Hydrogen in a hard sphere with a square-planar field, an electric field and a magnetic field

In atomic units and without spin, H = ½(p + A)² − 1/r + 0.3(x⁴ − 6x²y² + y⁴) + 0.5z, with A = ½(−y, x, 0), in the continuum ball r < 2, with ψ = 0 at its wall. Enclose E, the lowest level with L_z ≡ 0 mod 4. Levels are counted within that sector.

Bounds are rounded outwards (lower ones and floors down, upper ones up). Gaps come from the printed numbers.

Split off U = 0.3(x⁴ − 6x²y² + y⁴) + 0.5z + 0.125(x² + y²), which is at least −4.8 − 1 = −5.8 in the ball. The rest, including ½L_z, separates, and local energies bound its first levels:
level | orbital (m) | at least | with U = −5.8
1 | 1s | −0.126 | −5.926
2 | 2p (0) | 1.576 | −4.224
3 | 3d (0) | 3.327 | −2.473
4 | 2s | 3.327 | −2.473
5 | 4f (0) | 5.342 | −0.458
6 | 5g (−4) | 5.646 | −0.154
7 | 3p (0) | 6.269 | 0.469
8 | 5g (0) | 7.646 | 1.846
9 | 6h (−4) | 8.245 | 2.445
10 | 4d (0) | 9.314 | 3.514

Try f = (2 − r)Y(0, 0), where Y(ℓ, m) are normalized spherical harmonics with Condon–Shortley signs.
  (x⁴ − 6x²y² + y⁴)Y(0, 0) = r⁴[(4√70/105)Y(4, 4) + (4√70/105)Y(4, −4)], and ⟨r⁴⟩ = 40/21.
  zY(0, 0) = r[(√3/3)Y(1, 0)], and ⟨r⟩ = 1.
  (x² + y²)Y(0, 0) = r²[(2/3)Y(0, 0) − (2√5/15)Y(2, 0)], and ⟨r²⟩ = 8/7.
With ⟨½p²⟩ = 5/4 and ⟨1/r⟩ = 5/4, E ≤ 1.25 − 1.25 + 2/21 ≤ 0.096, and the variance is 0.9740. Temple's bound E ≥ ⟨H⟩ − variance/(ρ − ⟨H⟩) needs a floor ρ under level 2 but above ⟨H⟩, and −4.224 is too low.

To raise it, replace U by sU − 5.8(1 − s), so that every level rises with s. A floor ρ for one level then stays valid at larger s. There, each negative root of (H − ρ)v = μ(H − ρ)²v in a basis gives a floor ρ + 1/μ for one of the levels below (Lehmann). With 263 polynomials, and each s chosen beforehand from their Ritz values:
s | floor used | new floors, from level 1 | seconds, given the matrices
0.15 | 3.514 for level 10 | −5.046, −3.345, −1.594, −1.583, 0.428, 0.751, 1.348, 2.734, 3.347 | 0.02
0.2 | 3.347 for level 9 | −4.753, −3.052, −1.301, −1.288, 0.723, 1.052, 1.641, 3.030 | 0.02
0.4 | 3.030 for level 8 | −3.585, −1.883, −0.128, −0.116, 1.899, 2.256, 2.811 | 0.02
0.45 | 2.811 for level 7 | −3.294, −1.592, 0.165, 0.175, 2.192, 2.557 | 0.02
0.5 | 2.557 for level 6 | −3.003, −1.300, 0.459, 0.466, 2.485 | 0.02
0.8 | 2.485 for level 5 | −1.262, 0.444, 2.191, 2.223 | 0.02
1 | 2.191 for level 3 | −0.107, 1.603 | 0.02
With ρ = 1.603 as the floor for level 2, the single function f gives about 0.0952 − 0.9740/1.508, so E ≥ −0.56. Two orthogonal functions, each normalized, do better:
function | row of H | row of H² | coefficient
(2 − r)Y(0, 0) | 0.095, 0.724 | 0.983, 4.012 | 5
(2 − r)(r − 1)Y(0, 0) | 0.724, 3.611 | 4.012, 21.771 | −1
That mixture has ⟨H⟩ ≈ −1.254/26 ≈ −0.048, ⟨H²⟩ ≈ 6.226/26 ≈ 0.239 and variance 0.237, so −0.20 ≤ E ≤ −0.04.

Lehmann's lower bound is Temple's for the best mixture. Here it and Ritz's upper bound use polynomials in r, x, y and z that vanish at the wall, and Δ ≈ 1.71 is the distance to level 2.
degree | functions | Lehmann from 1.603 | Ritz | gap/Δ | seconds, given the matrices
1 | 1 | −0.56 | 0.10 | 0.39 | 0.003
2 | 3 | −0.19 | −0.08 | 0.064 | 0.003
3 | 6 | −0.143 | −0.095 | 0.028 | 0.003
4 | 10 | −0.140 | −0.096 | 0.026 | 0.003
5 | 17 | −0.125 | −0.104 | 0.012 | 0.003
7 | 40 | −0.10736 | −0.10681 | 3.2e-4 | 0.004
9 | 77 | −0.10714 | −0.10685 | 1.7e-4 | 0.006
11 | 134 | −0.1068654 | −0.1068630 | 1.4e-6 | 0.01
14 | 263 | −0.106863221 | −0.106863122 | 5.8e-8 | 0.04
The first floor, −4.224, is below E itself.

The best function has ⟨x⁴ − 6x²y² + y⁴⟩ ≈ −0.0721 (f has 0), ⟨z⟩ ≈ −0.170 (f has 0) and ⟨x² + y²⟩ ≈ 0.571 (f has 0.762), and its largest weights are 0.97369 on Y(0, 0), 0.02436 on Y(1, 0), 0.00110 on Y(4, −4), 4.2e-4 on Y(2, 0) and 3.9e-4 on Y(4, 4) (uncertified).

Scaling the applied fields:
factor | steps in s | level 2's floor before | after | lower | upper
0.1 | 1 | 0.996 | 1.576 | −0.12481 | −0.12480
0.3 | 1 | −0.164 | 1.491 | −0.12330 | −0.12329
0.7 | 3 | −2.484 | 1.589 | −0.11589 | −0.11588
1 | 7 | −4.224 | 1.603 | −0.10687 | −0.10686
1.3 | 6 | −5.964 | 0.868 | −0.09539 | −0.09537